Ground-state bootstrap of coupled anharmonic modes

On the whole of ℝ², with ħ = 1, H = 0.125p_x² + 0.5p_y² + V and
  V = 0.5x⁴ + 0.1y⁴ + 0.5x³y + y.
Bound the ground energy E₀ on both sides.

Bounds, including derived ones, are rounded outwards (lower ones down, upper ones up). Widths, growth factors and percentages come from the printed numbers, and keep two significant digits.

The partial derivatives of V are
  V_x = 2x³ + 1.5x²y
  V_y = 0.5x³ + 0.4y³ + 1
Stationarity, ⟨[H, O]⟩ = 0, gives
  O = xp_x: ⟨p_x²⟩ = 8⟨x⁴⟩ + 6⟨x³y⟩
  O = yp_y: ⟨p_y²⟩ = 0.5⟨x³y⟩ + 0.4⟨y⁴⟩ + ⟨y⟩
  O = p_x: 2⟨x³⟩ + 1.5⟨x²y⟩ = 0
  O = p_y: 0.5⟨x³⟩ + 0.4⟨y³⟩ + 1 = 0
So E₀ = ⟨ε⟩, with ε = 1.5x⁴ + 1.5x³y + 0.3y⁴ + 1.5y.

Every state has ⟨O†O⟩ ≥ 0, and the ground state also has ⟨O†[H, O]⟩ ≥ 0, as O cannot lower its energy. For O = ∂_x + W, with a polynomial W, these are ⟨P⟩ ≥ 0 and ⟨N⟩ ≥ 0, where
  P = 4xV_x + W² − W_x, N = ½V_xx − 2WV_x + 0.125W_x² + 0.5W_y², and likewise in the other variables, with their own ⟨p²⟩ from above as the first term of P.

From below:
  O = ∂_x − 0.23 + 0.93x + 0.22y + 0.34x² + 0.19xy − 0.01y²: P₁ = 8.1156x⁴ + 6.1292x³y + 0.0293x²y² − 0.0038xy³ + 0.0001y⁴ + 0.6324x³ + 0.503x²y + 0.065xy² − 0.0044y³ + 0.7085x² + 0.3218xy + 0.053y² − 1.1078x − 0.2912y − 0.8771
  O = ∂_y + 0.98 + 0.08x + 0.42y + 0.39x² + 0.07xy − 0.37y²: P₂ = 0.1521x⁴ + 0.5546x³y − 0.2837x²y² − 0.0518xy³ + 0.5369y⁴ + 0.0624x³ + 0.3388x²y − 0.0004xy² − 0.3108y³ + 0.7708x² + 0.2044xy − 0.5488y² + 0.0868x + 2.5632y + 0.5404
  ε − 0.125P₁ − 0.5P₂ = 0.4095x⁴ + 0.45655x³y + 0.1381875x²y² + 0.026375xy³ + 0.0315375y⁴ − 0.11025x³ − 0.232275x²y − 0.007925xy² + 0.15595y³ − 0.4739625x² − 0.142425xy + 0.267775y² + 0.095075x + 0.2548y − 0.1605625
This equals −0.354 + vᵀGv, where the positive pivots of G's Gaussian elimination show that it is a sum of squares:
  v = (y², xy, x², y, x, 1), G = [0.0315375, 0.0131875, −0.0008, 0.077975, 0.02, 0.0235; 0.0131875, 0.1397875, 0.228275, −0.0239625, −0.013, −0.134; −0.0008, 0.228275, 0.4095, −0.1031375, −0.055125, −0.256; 0.077975, −0.0239625, −0.1031375, 0.220775, 0.0627875, 0.1274; 0.02, −0.013, −0.055125, 0.0627875, 0.0380375, 0.0475375; 0.0235, −0.134, −0.256, 0.1274, 0.0475375, 0.1934375], pivots ≈ 0.032, 0.13, 0.020, 0.0030, 0.0055, 0.0036
Hence E₀ ≥ −0.354.

From above:
  O = ∂_x + 4x − 0.1y: N₃ = −16x⁴ − 11.6x³y + 0.3x²y² + 3x² + 1.5xy + 2.005
  O = ∂_y − 0.1x + 1.8y: N₄ = 0.1x⁴ − 1.8x³y + 0.08xy³ − 1.44y⁴ + 0.6y² + 0.2x − 3.6y + 1.62125
  −ε − 0.14N₃ − 0.33N₄ − 0.35V_x + 0.92V_y = 0.707x⁴ + 0.718x³y − 0.042x²y² − 0.0264xy³ + 0.1752y⁴ − 0.24x³ − 0.525x²y + 0.368y³ − 0.42x² − 0.21xy − 0.198y² − 0.066x − 0.312y + 0.1042875
This equals −0.42 + vᵀGv:
  v = (y², xy, x², y, x, 1), G = [0.1752, −0.0132, −0.123, 0.184, 0.0678, −0.208; −0.0132, 0.204, 0.359, −0.0678, −0.04, −0.195; −0.123, 0.359, 0.707, −0.2225, −0.12, −0.238; 0.184, −0.0678, −0.2225, 0.218, 0.09, −0.156; 0.0678, −0.04, −0.12, 0.09, 0.056, −0.033; −0.208, −0.195, −0.238, −0.156, −0.033, 0.5242875], pivots ≈ 0.18, 0.20, 0.018, 0.010, 0.0072, 0.021
Hence E₀ ≤ 0.42.

Give weight 1 to x and y and weight 2 to each momentum. Both conditions, for all O up to a total weight, and stationarity, for products of two such O, form a semidefinite program in the moments. Its least and greatest ⟨H⟩ bound E₀, and its duals are checked exactly. The width between the bounds is relative to the zero-point energy, E₀ − min V ≈ 1.09.

constraints | free moments | lower | upper | width | seconds
⟨V⟩ with position moments only | 14 | −1.3068 | none | — | 0.009
weight 2, without ⟨O†[H, O]⟩ ≥ 0 | 11 | −0.335 | none | — | 0.01
weight 2 (8 operators) | 17 | −0.335 | 0.176 | 0.47 | 0.03
weight 3 (16 operators) | 35 | −0.2228 | −0.196 | 0.025 | 0.07
weight 4 (30 operators) | 52 | −0.218370 | −0.21756 | 7.4×10⁻⁴ | 0.3
weight 5 (50 operators) | 85 | −0.21833593 | −0.2183341 | 1.7×10⁻⁶ | 2
weight 6 (80 operators) | 115 | −0.21833578 | −0.21833576 | 1.8×10⁻⁸ | 11

Trial states give E₀ ≤ −0.185 (Hartree product) and E₀ ≤ −0.21833577 (44 oscillator states a variable). The bootstrap's upper bound passes the first at weight 3.

With constraints left out at weight 4, each bound's distance from the opposite end of the best interval, [−0.21833578, −0.21833577], grows by the factor in brackets:

restriction | lower | upper
momenta appear in no product | −0.2262 (×230) | 0.082 (×390)
no O above weight 2 mixes variables | −0.2208 (×72) | −0.204 (×18)
⟨O†O⟩ only without momenta | −0.249 (×900) | −0.181 (×48)
⟨O†[H, O]⟩ ≥ 0 only to weight 3, stationarity kept | −0.2214 (×90) | −0.197 (×28)
no O of weight 4 acts on x | −0.2208 (×72) | −0.199 (×25)

The same constraints bound other means. The further columns are uncertified.

mean of | certified at weight 4 | a loose optimum at weight 2, without ⟨O†[H, O]⟩ ≥ 0 | Hartree product state
x | [0.5445, 0.5483] | 0.41 | 0.44
y | [−1.2464, −1.2451] | −1.25 | −1.21
x² | [0.6108, 0.6146] | 0.72 | 0.46
y² | [1.9415, 1.9443] | 1.96 | 1.82
xy | [−0.7715, −0.7664] | −0.64 | −0.53
x⁴ | [0.8717, 0.8771] | 0.97 | 0.50
p_x² | [0.9258, 0.9308] | 0.49 | 0.99

The covariance of x and y is in [−0.094, −0.082], so they are anticorrelated. The variance of y is at least 0.387, so the dipole sum rule makes its polarizability at least 4 × 0.387² ≥ 0.599. A Gaussian with variances 0.25 and 0.34, centred at (0.41, −1.2), gives E₀ ≤ −0.1634, above the best upper bound by 5.0% of the zero-point energy.